The scattering length of the finite-range potential r(1 − r³) in the s wave, bounded by its Born series

In the continuum in three dimensions, H = −∇² + g v(r) (ħ = 1, mass ½), with v(r) = r(1 − r³) for r < 1 and v = 0 beyond. At zero energy and ℓ = 0 the radial function R approaches 1 − a/r. How tightly do N Born terms confine a at g = 10 and g = −4.2, and what changes with ℓ = 1?

Bounds are rounded outwards (lower ones down, upper ones up), as is the limit on the eigenvalues x, but coefficients in formulas go to the nearest. Percentages, except shares of μ, come from the printed numbers.

Expand R = Σ(−g)ⁿfₙ from the free solution f₀ = 1. Later orders are bounded and solve −fₙ₊₁″ − 2fₙ₊₁′/r = v fₙ with fₙ₊₁′(1) = −fₙ₊₁(1). Then a = m₀g − m₁g² + m₂g³ − …, with mₙ = fₙ₊₁(1).

v f₀ = r − r⁴
f₁ = 1/6 − r³/12 + r⁶/42
m₀ = 3/28 ≈ 0.1071429
v f₁ = r/6 − r⁴/4 + 3r⁷/28 − r¹⁰/42
f₂ = 1/42 − r³/72 + r⁶/168 − r⁹/840 + r¹²/6552
m₁ = 27/1820 ≈ 0.01483516
v f₂ = r/42 − 19r⁴/504 + 5r⁷/252 − r¹⁰/140 + 11r¹³/8190 − r¹⁶/6552
f₃ = 9859/2948400 − r³/504 + 19r⁶/21168 − r⁹/4536 + r¹²/21840 − 11r¹⁵/1965600 + r¹⁸/2240784
m₂ = 4023/1936480 ≈ 0.002077481
m₃ = 248103/852051200, m₄ ≈ 0.00004081588

These are moments of a positive measure μ on the eigenvalues x of the Birman–Schwinger kernel K = √v (−∇²)⁻¹ √v, and a = ∫ g dμ/(1 + gx). Here Tr K = 1/6 ≈ 0.16667, which exceeds each x, so 0 < x < 1/6. For g > −6, Jensen's inequality for dμ shows that (3g/28)/(1 + 9g/65) is below a for repulsion and above it for attraction. For x dμ it gives a ≤ 3g/28 − (27g²/1820)/(1 + 149g/1064). For (1 − 6x)dμ, whose mean is (m₁ − 6m₂)/(m₀ − 6m₁) = 765/5852, it gives a ≥ (6897g/82030)/(1 + 765g/5852) + (26487g/1148420)/(1 + g/6). With m₀m₂ − m₁² = 8829/3524393600, m₀m₃ − m₁m₂ = 16767/44306662400 and m₁m₃ − m₂² ≈ 3.8244×10⁻⁹, the two-point Gauss rule sharpens the first formula to (3g/28 + 0.00135020g²)/(1 + 1449g/9592 + 4869g²/3189340). Decimals are shown rounded, while these formulas, the Born sums and the bounds use unrounded ones. The tables use such rules for N moments, fixing nodes at the ends of the range as needed (Radau, Lobatto), and gaps are relative to a as found by direct integration.

At g = 10 the series diverges, its radius being below m₀/m₁ ≈ 7.222:
N | Born sum | lower | upper | gap
1 | 1.071 | 0.401 | 1.072 | 148%
2 | −0.4121 | 0.4493 | 0.516 | 15%
3 | 1.665 | 0.4509 | 0.45340 | 0.55%
4 | −1.246 | 0.4529902 | 0.45323 | 0.053%
5 | 2.835 | 0.4529920 | 0.45299500 | 0.00066%
Direct integration (uncertified) gives 0.45299484, so the upper bound has 98% of the slack at N = 4. The hard sphere's a ≤ 1 beats the upper bound up to N = 1.

At g = −4.2 the sector has no bound state, since 4.2 < 6:
N | Born sum | lower | upper | gap
1 | −0.4500 | −1.50 | −0.45 | 97%
2 | −0.7117 | −1.33 | −1.075 | 23%
3 | −0.8656 | −1.106 | −1.08541 | 1.9%
4 | −0.9562 | −1.0870 | −1.0859153 | 0.10%
5 | −1.010 | −1.0859250 | −1.085918218 | 0.00062%
Direct integration (uncertified) gives −1.085918263, so the four-term sum misses by 12% and the Gauss rule by 0.00027%.

With ℓ = 1, R approaches r − a/r², R/r = Σ(−g)ⁿfₙ, f₀ = 1 and −fₙ₊₁″ − 4fₙ₊₁′/r = v fₙ with fₙ₊₁′(1) = −3fₙ₊₁(1):
v f₀ = r − r⁴
f₁ = 1/18 − r³/18 + r⁶/54
m₀ = 1/54 ≈ 0.01851852
v f₁ = r/18 − r⁴/9 + 2r⁷/27 − r¹⁰/54
f₂ = 13/5832 − r³/324 + r⁶/486 − r⁹/1458 + r¹²/9720
m₁ = 1/1620 ≈ 0.0006172840
v f₂ = 13r/5832 − 31r⁴/5832 + 5r⁷/972 − 2r¹⁰/729 + 23r¹³/29160 − r¹⁶/9720
f₃ = 1/12150 − 13r³/104976 + 31r⁶/314928 − 5r⁹/104976 + r¹²/65610 − 23r¹⁵/7873200 + r¹⁸/3674160
m₂ = 241/11022480 ≈ 0.00002186441
m₃ = 233/297606960
Now Tr K = 1/18 ≈ 0.055556 and Tr K² = 1/729 ≈ 0.0013717, so 0 < x < 1/26. For g > −26, (84g/16535)/(1 + 269g/13608) + (11999g/892890)/(1 + g/26) ≤ a ≤ g/54 − (g²/1620)/(1 + 241g/6804). At g = 10 that is 0.139471 ≤ a ≤ 0.139603, around the integrated 0.13955949, a gap of 0.095% instead of 0.55%. The Gauss rule (g/54 + 83g²/517590)/(1 + 161g/3834 + 635g²/2898504) gives a ≥ 0.13955901. Numerically, the largest x is 1/27.85 instead of 1/7.134, and its share of μ 91% instead of 99%.